Lowest level of a polyomino of 13 squares with hard, attractive and free walls

A · · · ·
B C D · ·
E · F · ·
G H I J K
L M · · ·

In the union of these 13 unit squares, a particle has the energy ∫|∇ψ|² + ∮αψ², so that ∂ψ/∂n + αψ = 0 on the boundary. Here α = 0 (free, or Neumann) along the bottom of IJK; α = −2 along the bottom of LM, the top of H and the right of K; and α = ∞ (hard, ψ = 0) on every other wall. Bound the lowest eigenvalue λ, in the continuum, and decide its sign. How does λ respond to a change of one wall?

Bounds are rounded outwards (lower ones down, upper ones up). Gaps come from the printed numbers.

Along a straight run of squares, the energy per unit probability is at least the lowest level of an interval with the same length and end coefficients.

direction | runs | length | α at the ends | level ≥
along x | A, E, F | 1 | ∞, ∞ | 9.869
along x | BCD | 3 | ∞, ∞ | 1.096
along x | GHIJK | 5 | −2, ∞ | −4.000
along x | LM | 2 | ∞, ∞ | 2.467
along y | ABEGL | 5 | −2, ∞ | −4.000
along y | C | 1 | ∞, ∞ | 9.869
along y | DFI | 3 | 0, ∞ | 0.274
along y | HM | 2 | −2, −2 | −4.266
along y | J, K | 1 | 0, ∞ | 2.467

No square's two runs are cheaper than H's, so slicing gives λ ≥ −8.266.

From above, try a piecewise bilinear ψ with these corner values:

 0  0  ·  ·  ·  ·
 0  0  0  0  ·  ·
 0  0  0  0  ·  ·
 0  0  0  0  0  0
 0  0  0  0  2 17
 0  0  0  ·  ·  ·

Summed over A to M, ∫|∇ψ|² = (0 + 0 + 0 + 0 + 0 + 0 + 0 + 0 + 0 + 16 + 1104 + 0 + 0)/6 = 560/3 and ∫ψ² = (0 + 0 + 0 + 0 + 0 + 0 + 0 + 0 + 0 + 16 + 1308 + 0 + 0)/36 = 331/9. The integral of ψ² is 289/3 where α = −2. So λ ≤ −54/331 ≤ −0.1631.

Hersch's method gives each shared edge its own number p, and adds p∫ψ² over that edge to the energy on one side and −p∫ψ² on the other, which changes nothing in total. Each square then separates into intervals with these Robin coefficients at their ends (α at walls), and λ is at least the lowest square's level. The table gives each interval's two coefficients and its ground state, with rounded constants and coordinates measured within the square, and adds up the exact levels, each rounded down.

square | x ends: ground state | y ends: ground state | level ≥
A | (∞, ∞): sin(πx) | (−3.4, ∞): sinh(3.39(1−y)) | 9.869 − 11.508 = −1.639
B | (∞, 3.1): sin(2.47x) | (−2.8, 3.4): sinh(2.80(1−y) + 1.2) | 6.096 − 7.829 = −1.733
C | (−3.1, −3.2): cosh(3.38x − 1.6) | (∞, ∞): sin(πy) | −11.413 + 9.869 = −1.544
D | (3.2, ∞): sin(2.48(1−x)) | (−2.8, ∞): sinh(2.78(1−y)) | 6.159 − 7.720 = −1.561
E | (∞, ∞): sin(πx) | (−3.4, 2.8): cosh(3.40(1−y) + 1.2) | 9.869 − 11.565 = −1.696
F | (∞, ∞): sin(πx) | (−3.4, 2.8): cosh(3.40(1−y) + 1.2) | 9.869 − 11.565 = −1.696
G | (∞, −1.7): sinh(1.55x) | (−0.4, 3.4): sin(0.893(1−y) + 0.26) | −2.418 + 0.797 = −1.621
H | (1.7, 1.8): cos(1.64x − 0.80) | (−0.4, −2): cosh(2.09y − 0.19) | 2.679 − 4.376 = −1.697
I | (−1.8, 1.9): sinh(1.80(1−x) + 1.8) | (0, 3.4): cos(1.22y) | −3.231 + 1.500 = −1.731
J | (−1.9, −0.4): cosh(2.01(1−x) − 0.20) | (0, ∞): cos(πy/2) | −4.024 + 2.467 = −1.557
K | (0.4, −2): cosh(2.05x + 0.20) | (0, ∞): cos(πy/2) | −4.185 + 2.467 = −1.718
L | (∞, 0): sin(πx/2) | (−2, 0.4): cosh(2.05(1−y) + 0.20) | 2.467 − 4.185 = −1.718
M | (0, ∞): cos(πx/2) | (−2, 0.4): cosh(2.05(1−y) + 0.20) | 2.467 − 4.185 = −1.718

Hence λ ≥ −1.733, set by B. Subdividing tightens this. Each row below uses the optimal p on its grid for the lower bound, and Rayleigh–Ritz with piecewise biquadratic functions for the upper one. The best trial state's kinetic energy is 6.32. Graded parts grow as 1:3:5:… from both ends.

parts per side | numbers p | functions | lower | upper | gap/kinetic energy | time
1 | 14 | 39 | −1.710 | −1.464 | 3.9% | 6 ms
2 equal | 80 | 185 | −1.611 | −1.540 | 1.1% | 20 ms
4 graded | 368 | 789 | −1.575 | −1.551 | 0.38% | 50 ms
8 graded | 1568 | 3245 | −1.5639 | −1.5553 | 0.14% | 0.2 s
16 graded | 6464 | 13149 | −1.5600 | −1.5566 | 0.054% | 0.9 s

The attraction pulls λ below zero, which the bilinear trial state is the first to prove.

With a single wall changed, the same two methods give these enclosures of λ, for seven of the 14 walls.

wall | α | lower | upper
bottom of IJK | 0 → ∞ | −1.557 | −1.552
right of K | −2 → 0 | −1.562 | −1.556
bottom of LM | −2 → 0 | −1.533 | −1.532
top of H | −2 → 0 | −1.542 | −1.540
right of E | ∞ → 0 | −1.576 | −1.571
top of A | ∞ → 0 | −1.562 | −1.556
right of DF | ∞ → 0 | −1.562 | −1.556